Bound states of a network with six attractive vertices and four leads

The wires are AD, CF, DG, EH, HI of length 1; AB, AC, BE, FH, IJ of length 2. Half-infinite leads start at B, C, E and H. A continuous ψ has the energy ∫ψ′² + Σαψ(vertex)², with α = −1 at B and J; α = −1/2 at A, D, F and H; α = 0 at G; α = 1 at I; α = 2 at E; α = 3 at C. Count the levels λ = −κ² below the continuum, and bound them.

Bounds on λ and κ are rounded outwards (lower ones down, upper ones up), and for the supersolution κ coth κℓ is rounded down and κ/sinh κℓ up. Percentages and factors come from the printed bounds, and are rounded up.

For given vertex values, named after the vertices, the least energy is approached with ψ linear on the wires and nearly constant on the leads:

3A²/2 + 9C²/2 + 3D²/2 + 7E²/2 + F² + G² + 2H² + 5I²/2 − J²/2 − AB − AC − 2AD − BE − 2CF − 2DG − 2EH − FH − 2HI − IJ
= (G − D)² + (1/2)(D − 2A)² − (1/2)(J + I)² + 3(I − H/3)² − (1/2)(A + B + C)² + (1/2)(B + C − E)² + (9/2)(C + E/9 − 2F/9)² + (53/18)(E + 2F/53 − 18H/53)² + (41/53)(F − 49H/82)² + (517/492)H².

With two negative squares, there are exactly two negative levels.

Cutting every wire at its midpoint lowers all levels, and forcing ψ = 0 at a vertex's neighbours raises the lowest. Either way, each attractive vertex is left at the centre of a star, whose κ solves one equation.

vertex | cut star | pinned star
A | κ[tanh(κ/2) + 2 tanh(κ)] = 1/2, κ ≤ 0.461 | unbound: Σ1/ℓ = 2 ≥ 1/2
B | κ[1 + 2 tanh(κ)] = 1, κ ≤ 0.514 | unbound: Σ1/ℓ = 1 ≥ 1
D | κ[2 tanh(κ/2)] = 1/2, κ ≤ 0.723 | unbound: Σ1/ℓ = 2 ≥ 1/2
F | κ[tanh(κ/2) + tanh(κ)] = 1/2, κ ≤ 0.602 | unbound: Σ1/ℓ = 3/2 ≥ 1/2
H | κ[1 + 2 tanh(κ/2) + tanh(κ)] = 1/2, κ ≤ 0.311 | unbound: Σ1/ℓ = 5/2 ≥ 1/2
J | κ[tanh(κ)] = 1, κ ≤ 1.2 | κ[coth(2κ)] = 1, κ ≥ 0.957

So −1.44 ≤ λ₁ ≤ −0.915.

For given vertex values, the least energy plus κ²∫ψ² is a quadratic form. Its matrix Q has the diagonal α + κ×(leads) + Σκ coth κℓ and the off-diagonals −κ/sinh κℓ. At κ = 0.99, (κ coth κℓ, κ/sinh κℓ) is (1.307, 0.854) for ℓ = 1; (1.028, 0.279) for ℓ = 2. Rounded down and applied to (1, 1, 1, 1, 1, 1, 1, 1, 2, 20), Q gives

A: 2.863×1 − 0.279×(1 + 1) − 0.854×1 = 1.451
B: 2.046×1 − 0.279×(1 + 1) = 1.488
C: 6.325×1 − 0.279×1 − 0.854×1 = 5.192
D: 2.114×1 − 0.854×(1 + 1) = 0.406
E: 5.325×1 − 0.279×1 − 0.854×1 = 4.192
F: 1.835×1 − 0.854×1 − 0.279×1 = 0.702
G: 1.307×1 − 0.854×1 = 0.453
H: 4.132×1 − 0.854×(1 + 2) − 0.279×1 = 1.291
I: 3.335×2 − 0.854×1 − 0.279×20 = 0.236
J: 0.028×20 − 0.279×2 = 0.002

Such a positive vector with no negative row (a supersolution) makes Q positive semidefinite, so λ₁ ≥ −0.9801. In general Q has one negative pivot for each level below −κ². Take the pivots from A to J.

At κ = 0.986 they are 2.85, 2.01, 6.29, 1.85, 5.28, 1.71, 0.910, 3.94, 3.14, 4.0×10⁻⁵, and at 0.985 the negative one is J's −0.00091, so −0.9722 ≤ λ₁ ≤ −0.9702.
At κ = 0.402 they are 1.76, 0.494, 4.92, 0.923, 3.59, 0.960, 0.0054, 0.325, −0.263, 0.374, and at 0.401 the negative ones are H's −2.4 and J's −0.46, so −0.16161 ≤ λ₂ ≤ −0.16080.

Against those upper bounds, κ² of the deepest cut stars overstates the binding energies by at most 49% and a factor of 3.3, and the supersolution, with κ set just above the numerical ground state's, overstates the first by at most 1.1%.